Making a bootstrap see the offset charge of a Cooper-pair box with Josephson energy −0.5 cos φ − 0.5 cos 2φ

An island has H = 4(n − g)² + V in units of e²/2C, with V = −0.5 cos φ − 0.5 cos 2φ and offset charge g = 0.5. The phase has period 2π, and n = −i d/dφ counts Cooper pairs, with no cut-off. Bound the ground energy E₀.

Bounds, including those on the charging energy, ε and the shift, are rounded outwards (lower ones down, upper ones up). Gaps and percentages come from the printed numbers.

The charging energy is 4n² − 4n + 1. With u = exp(iφ), n − g has the same commutators as n, so squares alone can't prove more than the ground energy at g = 0. But charges are integers, which makes P = n(n − 1) nonnegative.

Subtracting
  3.2n(n − 1)
leaves the charging energy 0.8n² − 0.8n + 1, which is at least 0.8 for all real n. Its offset can only raise the energy, so E₀ ≥ 0.8 + min ε, where ε is the local energy of any exp F under 0.8n² + V. Take
  F = 0.64 cos φ + 0.07 cos 2φ
  ∂F = −0.64 sin φ − 0.14 sin 2φ
  ε = −0.17168 − 0.05968 cos φ − 0.11216 cos 2φ + 0.07168 cos 3φ + 0.00784 cos 4φ
A sum of squares proves ε ≥ −0.29, so E₀ ≥ 0.51. On the charge states −1, 0, 1, 2,
  H = [9, −0.25, −0.25, 0; −0.25, 1, −0.25, −0.25; −0.25, −0.25, 1, −0.25; 0, −0.25, −0.25, 9],
and the vector (0.06, 1, 1, 0.06) gives E₀ ≤ 0.7199.

Level L imposes ⟨O†O⟩ ≥ 0 on products of up to L of V's exponentials, or up to L − 1 and one charge, and ⟨O†PO⟩ ≥ 0 on products of up to L − 1. The duals are checked exactly. The gap is the distance to the best upper bound, relative to the shift E₀(g) − E₀(0) ≈ 0.759.

L | free moments | lower bound without P | with P | gap | seconds
1 | 8 | −0.08 | 0.51 | 0.27 | 0.01
2 | 20 | −0.04187 | 0.71668 | 3.1×10⁻⁴ | 0.02
3 | 32 | −0.04185286 | 0.71691639 | 7.9×10⁻⁸ | 0.05

A trial state with |n| ≤ 30 gives E₀ ≤ 0.71691645. At g = 0, the last bound without P and a similar trial state put E₀(0) in [−0.04185286, −0.04185285], so the shift lies in [0.75876924, 0.75876931]. At level 2 the heaviest term with P is about 3.4 O†PO, with O ≈ 1 − 0.1u − 0.1u⁻¹, rounded to tenths and without any smaller terms.

kept at level 2 (selected cases) | lower bound | part of the full gain
no P | −0.0419 | 0%
only ⟨P⟩ ≥ 0 | 0.5710 | 80.8%
everything | 0.7166 | 100%

The last optimum without P has ⟨n⟩ = g and ⟨n(n − 1)⟩ = −0.24, which no integer charge allows.

As the offset varies:

g | E₀, from level 2 and a trial state
0.1 | [−0.003384, −0.003347]
0.2 | [0.111311, 0.111385]
0.3 | [0.29847, 0.29869]
0.4 | [0.542058, 0.542141]